Frustrating spins 1/2 on an 8-site fragment of the face-centred cubic lattice

All 8 sites have spin s = 1/2. H = Σ J Sᵢ·Sⱼ over 12 bonds:
J = 1 on 1–3, 2–3, 2–6, 3–4, 3–7, 5–6, 6–7, 6–8
J = x on 1–4, 2–7, 3–6, 5–8
As x rises from 0, bound the first point x* at which the ground state's total spin changes.

Bounds are rounded outwards (lower ones down, upper ones up), and the intercepts and slopes of the states' lines are rounded up. Percentages come from the printed bounds.

Write H = A + xB. For x ≤ 0, Lieb–Mattis applies to the sublattices {1,2,4,5,7,8} and {3,6}, of spins 6×1/2 = 3 and 2×1/2 = 1, so S = 2. Let E be the lowest energy with S = 2, and F that of the other 4 sectors. Certified diagonalization (<0.1 s) gives, at x = 0:
S | multiplets | energy ≥ | slope ⟨B⟩ ≤
0 | 14 | −2.351 | 0.850
1 | 28 | −2.689 | 0.863
2 | 20 | −2.957 | 0.927
3 | 7 | −0.781 | 1.001
4 | 1 | 1.999 | 1.001

Split B into solvable pieces:
  S₁·S₄ ≥ −(1/2)×(1/2 + 1) = −0.75; likewise S₅·S₈
  S₂·S₇ ≥ −(1/2)×(1/2 + 1) = −0.75
  S₃·S₆ ≥ −(1/2)×(1/2 + 1) = −0.75
So B ≥ −2×0.75 − 0.75 − 0.75 = −3. By Weyl, F ≥ −2.689 − 3x while E's state at x = 0 gives E ≤ −2.956 + 0.927x, so x* ≥ 0.267/3.927 ≥ 0.0679.

E and F are concave, so they lie above their chords and below their states' lines ⟨A⟩ + x⟨B⟩. The spin holds while one of E's lines is under F's chords, and has changed once one of F's lines is under E's chords. A coarse scan first finds the spin changed at x = 1, so start there.
x = 1: E ≥ −2.062 with line −2.912 + 0.851x, and F ≥ −3.001 (S = 0) with line 0.001 − 2.999x.
  −2.956 + 0.927x minus F's chord is −0.267 at 0 and 0.972 at 1, so x* ≥ 1×0.267/1.239 ≥ 0.21.
  0.001 − 2.999x minus E's chord is 2.958 at 0 and −0.936 at 1, so x* ≤ 1×2.958/3.894 ≤ 0.76.
x = 0.5: E ≥ −2.501 with line −2.948 + 0.898x, and F ≥ −2.501 (S = 0) with line −1.999 − 0.999x.
  −2.948 + 0.898x minus F's chord is −0.259 at 0 and 0.002 at 0.5, so x* ≥ 0.5×0.259/0.261 ≥ 0.4961.
  −1.999 − 0.999x minus E's chord is 0.0025 at 0.5 and −0.936 at 1, so x* ≤ 0.5 + 0.5×0.0025/0.9385 ≤ 0.5014.
x = 0.498: E ≥ −2.5018 with line −2.9487 + 0.8976x, and F ≥ −2.4981 (S = 0) with line −1.9999 − 0.9999x.
  [0, 0.498] is safe: at worst, at 0.498, −2.501 < −2.499.
  −2.9487 + 0.8976x minus F's chord is −0.0035952 at 0.498 and 0.0011 at 0.5, so x* ≥ 0.498 + 0.002×0.0035952/0.0046952 ≥ 0.4995.
  −1.9999 − 0.9999x minus E's chord is 0.00115 at 0.5 and −0.9378 at 1, so x* ≤ 0.5 + 0.5×0.00115/0.93895 ≤ 0.5007.

So 0.4995 ≤ x* ≤ 0.5007. The width is 0.24% of the lower end, and Weyl's bound reached 14% of that end. To first order in x, S = 1 would cross at (−2.689 + 2.957)/(0.927 − 0.863) ≈ 4.19. Classical spins start to cant near 0.500. Further diagonalization finds a ground state with S = 0 at x = 0.502, 1, 1.5, 2, 3, 5 and 10.